The third electron miniband of an InGaAs-based superlattice with eight layers in 34 nm

At zero in-plane momentum, an electron's envelope u(z) has H = −(d/dz) p (d/dz) + V, with p = (38.1/m) meV nm² for a relative mass m. These model layers repeat without end:

layer | material | d (nm) | V (meV) | m
1 | In0.52Al0.48As | 2 | 520 | 0.075
2 | In0.53Ga0.47As | 6 | 0 | 0.043
3 | In0.52Al0.48As | 2 | 520 | 0.075
4 | In0.53Ga0.47As | 5 | 0 | 0.043
5 | In0.52Al0.48As | 1.5 | 520 | 0.075
6 | In0.53Ga0.47As | 8 | 0 | 0.043
7 | In0.52Al0.48As | 2.5 | 520 | 0.075
8 | In0.53Ga0.47As | 7 | 0 | 0.043

Enclose miniband 3 for all Bloch vectors, in meV.

All bounds are rounded outwards (lower ones down, upper ones up). Widths, gaps and percentages come from the printed bounds.

A free (Neumann) cut lets u jump, so it can only lower the levels. A hard (Dirichlet) one forces u = 0, and can only raise them. Neither leaves any dependence on the Bloch vector. Cutting all eight interfaces leaves boxes with levels V + p(jπ/d)², from j = 0 if free and j = 1 if hard. Here p ≈ 508.0, 886.0, 508.0, 886.0, 508.0, 886.0, 508.0, 886.0 and pπ²/d² ≈ 1253, 242.9, 1253, 349.8, 2228, 136.6, 802.2, 178.5. Rounded outwards, the free levels start 0, 0, 0, 0 and the hard ones 137, 179, 243, 350.

Cutting through the middles of layers 1, 3, 5 and 7 leaves four wells.

between layers | lowest free levels ≥ | lowest hard levels ≤
1 and 3 | 81.3, 339.6 | 118.9, 492.0
3 and 5 | 93.9 | 161.7
5 and 7 | 55.4, 232.8 | 78.9, 321.4
7 and 1 | 69.8, 285.1 | 92.3, 379.2

Sorted, these put miniband 3 in [81.3, 118.9] and miniband 4 above 93.9, which doesn't separate them.

Each level is certified by a count. A layer's solution with end values u and w gives ⟨H − E⟩ = a(u² + w²) − 2buw, where q = √(|E − V|/p), a = pq cot qd and b = pq/sin qd (hyperbolic if E < V). Adding these forms gives an exact Schur complement, a cyclic matrix in which neighbouring interfaces couple by −b (the last by +b if u is antiperiodic). So the levels below E number Σ ⌊qd/π⌋, over layers with E > V, plus that matrix's negative pivots (Wittrick–Williams).

By Floquet theory the bottom of miniband 3 is the third periodic level. At E = 97.5, with p and q unrounded in the later columns:

layer | E − V | q | qd | a | b
1 | −422.5 | 0.9120 | 1.824 | 488.06 | 153.54
2 | 97.5 | 0.3317 | 1.990 | −131.09 | 321.83
3 | −422.5 | 0.9120 | 1.824 | 488.06 | 153.54
4 | 97.5 | 0.3317 | 1.659 | −25.88 | 295.06
5 | −422.5 | 0.9120 | 1.368 | 527.52 | 252.28
6 | 97.5 | 0.3317 | 2.654 | −553.95 | 627.10
7 | −422.5 | 0.9120 | 2.280 | 473.08 | 95.78
8 | 97.5 | 0.3317 | 2.322 | −274.51 | 402.17

From the interface before layer 1, the diagonal is 213.55, 356.97, 356.97, 462.18, 501.64, −26.43, −80.87, 198.57 and the corner entry −402.17. These rounded entries have pivots 214, 247, −63.1, 836, 397, −187, 2027, 7.1, of the same signs as the exact ones, so the count is 0 + 2 = 2 and the bottom is above 97.5.

The top of miniband 3 is the third antiperiodic level. At E = 98.8:

layer | E − V | q | qd | a | b
1 | −421.2 | 0.9106 | 1.821 | 487.45 | 153.75
2 | 98.8 | 0.3339 | 2.004 | −136.68 | 325.92
3 | −421.2 | 0.9106 | 1.821 | 487.45 | 153.75
4 | 98.8 | 0.3339 | 1.670 | −29.34 | 297.32
5 | −421.2 | 0.9106 | 1.366 | 527.00 | 252.50
6 | 98.8 | 0.3339 | 2.671 | −582.20 | 653.07
7 | −421.2 | 0.9106 | 2.276 | 472.42 | 95.98
8 | 98.8 | 0.3339 | 2.337 | −285.00 | 410.81

From the interface before layer 1, the diagonal is 202.45, 350.77, 350.77, 458.11, 497.66, −55.20, −109.78, 187.42 and the corner entry 410.81. These rounded entries have pivots 202, 234, −103, 687, 369, −228, 1761, −10.3, of the same signs as the exact ones, so the count is 0 + 3 = 3 and the top is below 98.8.

Bisecting on the same count gives the levels for each choice of cut:

cut at | bottom ≥ | top ≤ | excess over the last row's width | time
every interface | 0 | 243 | 2.1×10⁴% | –
every barrier | 81.3 | 118.9 | 3170% | 0.6 s
middle of layer 1 only | 87.1 | 102.7 | 1257% | 0.1 s on average
middle of layer 2 only | 92.5 | 123.8 | 2622% | –
middle of layer 3 only | 93.6 | 110.3 | 1352% | –
middle of layer 4 only | 95.10 | 101.31 | 440% | –
middle of layer 5 only | 93.78 | 99.13 | 365% | –
middle of layer 6 only | 79.3 | 124.0 | 3787% | –
middle of layer 7 only | 97.24 | 99.20 | 70% | –
middle of layer 8 only | 81.8 | 128.3 | 3943% | –
no cut | 97.56 | 98.71 | – | 90 ms

The free cut in layer 1 loses about 10 at the bottom. Adding γu² just after it and subtracting γu² just before it changes nothing in the uncut crystal, but makes the bound 95.28 at γ = 470, 97.56 at γ = 950 and 91.90 at γ = 1900 meV nm. These γ are chosen from the uncut crystal's edge state, as about half, once and twice its p(du/dz)/u ≈ 949 there.

With no cut, the bottom is also at most 97.57 and the top at least 98.70, so the width lies in [1.13, 1.15]. Miniband 2 ends in [78.45, 78.46], so the gap below lies in [19.10, 19.12]. Miniband 4 starts in [128.32, 128.33], so the gap above lies in [29.61, 29.63].